Weighted clusters for the spin-1 Heisenberg model with single-ion anisotropy on a modulated body-centred cubic lattice, J = (0.3, 0.8, 1, −1), Δ = 1, D = 0.5

Spins 1 sit on an infinite body-centred cubic lattice with a periodic pattern of couplings. Its 3D cell has two sites (A1, A2), and A2(1,1,0) is A2 shifted by (1,1,0) cells. Each cell's eight bonds form four symmetry classes:
class 1, J₁ = 0.3: A1–A2, A1–A2(1,1,0) (making chains)
class 2, J₂ = 0.8: A1–A1(0,1,0), A2–A2(0,1,0) (making chains)
class 3, J₃ = 1: A1–A2(0,0,1), A1–A2(1,1,1) (making chains)
class 4, J₄ = −1: A1–A1(1,0,0), A2–A2(1,0,0) (making chains)
H = Σ J (SˣᵢSˣⱼ + SʸᵢSʸⱼ + Δ SᶻᵢSᶻⱼ) + D Σ (Sᶻᵢ)² counts each bond once, with Δ = 1, D = 0.5 and ħ = 1. Bound the ground-state energy per site, e.

Bounds are rounded outwards (lower ones down, upper ones up). Gaps and percentages come from the printed numbers.

Let t₁, t₂, t₃, t₄ be the means of ⟨SˣSˣ + SʸSʸ⟩ over each class, z₁, z₂, z₃, z₄ those of ⟨SᶻSᶻ⟩ over each class and q that of ⟨(Sᶻ)²⟩ over the sites. Then e = 0.3 t₁ + 0.8 t₂ + t₃ − t₄ + 0.3 z₁ + 0.8 z₂ + z₃ − z₄ + 0.5 q. One bond splits by its total Sᶻ, with levels −0.6, 0.3, −0.3, −0.3, 0.3, 0.3 in class 1; −1.6, 0.8, −0.8, −0.8, 0.8, 0.8 in class 2; −2, 1, −1, −1, 1, 1 in class 3; −1, 2, 1, 1, −1, −1 in class 4. (Sᶻ)² is 0 or 1. Term by term, e ≥ −0.6 − 1.6 − 2 − 1 = −5.2000.

Any state bounds e from above. These repeat a unit along the given cell vectors, perhaps with commuting or disjoint gates on top, so that interval arithmetic can evaluate them on the infinite lattice.
optimized unit | repeated by | e ≤
six unentangled spins | (1,3,0) (1,0,0) (0,0,1) | −1.8076
two 10-site clusters | (2,1,1) (2,1,−1) (1,−2,0) | −1.8840
two 10-site clusters joined by six 3-site and one 2-site gate | (2,1,1) (2,1,−1) (1,−2,0) | −1.9319

For Anderson's cluster bound, spread one cell's total couplings, 0.6 for t₁, 1.6 for t₂, 2 for t₃, −2 for t₄, 0.6 for z₁, 1.6 for z₂, 2 for z₃, −2 for z₄ and 1 for q, over the matching terms in a cluster, to make an operator W. Averaged over its symmetry copies, ⟨W⟩ = 2e in the ground state, so e ≥ λ/2 for its lowest eigenvalue λ. The weights can be tuned, and other terms added with weights that cancel over equivalent places, since neither changes that average. These are four of 28 clusters tried with tuned weights, each the best trade-off of bound and simplicity in its size range, except III, picked as a weaker contrast:
I, a square with two of its 20 neighbours: A1, A2, A2(1,0,0), A2(1,1,0), A1(0,0,−1), A1(0,−1,−1)
II, a square with three of its 20 neighbours: A1, A1(1,0,0), A2(1,0,1), A1(0,−1,0), A1(1,−1,0), A2(1,0,0), A2(1,1,1)
III, a square with three of its 22 neighbours: A1, A1(1,0,0), A1(1,1,0), A1(0,1,0), A2(1,1,1), A2(0,1,0), A2(2,1,0)
IV, a square with five of its 20 neighbours: A1, A1(1,0,0), A2(1,0,1), A1(0,−1,0), A1(1,−1,0), A2(0,0,1), A2(1,0,0), A2(1,1,1), A1(1,1,0)

The table has certified lower bounds on e, with the number of free weights in brackets. The gap is from a row's best bound to the best trial state's energy, relative to 2.2652, that state's depth below the infinite-temperature energy 1/3.
cluster | sites | bonds by class | equal weights | tuned weights | added pair terms | added three-site terms | gap | seconds
I | 6 | 2+2+3+1 | −2.7069 | −2.5804 (13) | −2.5728 (20) | −2.5711 (59) | 28% | 0.8
II | 7 | 2+3+3+2 | −2.6273 | −2.5070 (18) | −2.4948 (33) | −2.4845 (132) | 24% | 10
III | 7 | 2+2+2+2 | −2.8491 | −2.8281 (3) | none free | none free | 40% | 0.5
IV | 9 | 2+4+5+3 | −2.4641 | −2.3680 (28) | −2.3472 (59) | not run | 18% | 35
On IV, tuned weights close 18% of the gap from −2.4641 and added pair terms 3.9%. The 6 sites of I beat the 7 of III by 0.257.

Number the sites of III from 1 to 7. Each row's terms share its weight evenly.
for | terms | equal weight | mean in a ground state of that W | tuned weight
t₁ | 2–7, 4–6 | 0.6 | −1.039 | 0.6
t₂ | 1–4, 2–3 | 1.6 | −0.900 | 1.6
t₃ | 1–5, 3–5 | 2 | −0.679 | 2
t₄ | 1–2, 3–4 | −2 | 0.585 | −2
z₁ | 2–7, 4–6 | 0.6 | −0.257 | 0.6
z₂ | 1–4, 2–3 | 1.6 | −0.331 | 1.6
z₃ | 1–5, 3–5 | 2 | −0.356 | 2
z₄ | 1–2, 3–4 | −2 | 0.139 | −2
q | 1, 3 | 2/7 | 0.640 | 0.6
q | 2, 4 | 2/7 | 0.586 | 0.1
q | 5 | 1/7 | 0.698 | 0.3
q | 6, 7 | 2/7 | 0.415 | 0
Equal weights let q be 0.415 on site 6 but 0.698 on the equivalent site 5. Tuning gives these two terms the weights 0 and 0.30, and both means become 0.649 in a mixture of the tuned W's lowest states. For total Sᶻ = 0, 1, 2, 3, 4, W's lowest levels are −5.6562, −5.5611, −5.2651, −4.5546, −3.4128, and no other sector goes below the least of them. With these rounded weights, interval Cholesky factorization proves W ≥ −5.6563, so e ≥ −2.8282. The table's −2.8281 comes from a separate certificate, with the weights tuned to seven decimals.

The best lower bound is the table's entry for IV with added pair terms, whose certificate isn't printed. So −2.3472 ≤ e ≤ −1.9319, which is 0.1243 to 0.5396 below the unentangled state's −1.8076. Diagonalizing 10 sites with periods (2,1,0) (1,−1,1) (0,1,1) gives an uncertified −1.7370, which the upper bound rules out for the infinite lattice.
uncertified mean | optimum of cluster IV | best trial state | difference × coefficient in e
t₁ | −0.6220 | −0.7288 | −0.0320
t₂ | −0.7310 | −0.8016 | −0.0565
t₃ | −0.6546 | −0.8525 | −0.1979
t₄ | 0.6048 | 0.2795 | 0.3253
z₁ | −0.1972 | 0.0000 | 0.0592
z₂ | −0.2230 | −0.0689 | 0.1233
z₃ | −0.2294 | −0.1167 | 0.1127
z₄ | 0.1406 | 0.0170 | 0.1236
q | 0.5825 | 0.4977 | −0.0424
The last column adds up to 0.4153, which is cluster IV's gap.

Retuning cluster II, without added terms, at other values of D gives these bounds, beside some of its uncertified means:
D | e ≥ | q
−0.1 | −2.8956 | 0.68
0.1 | −2.7622 | 0.66
0.3 | −2.6326 | 0.64
0.7 | −2.3860 | 0.59
0.9 | −2.2699 | 0.57
1.3 | −2.0542 | 0.51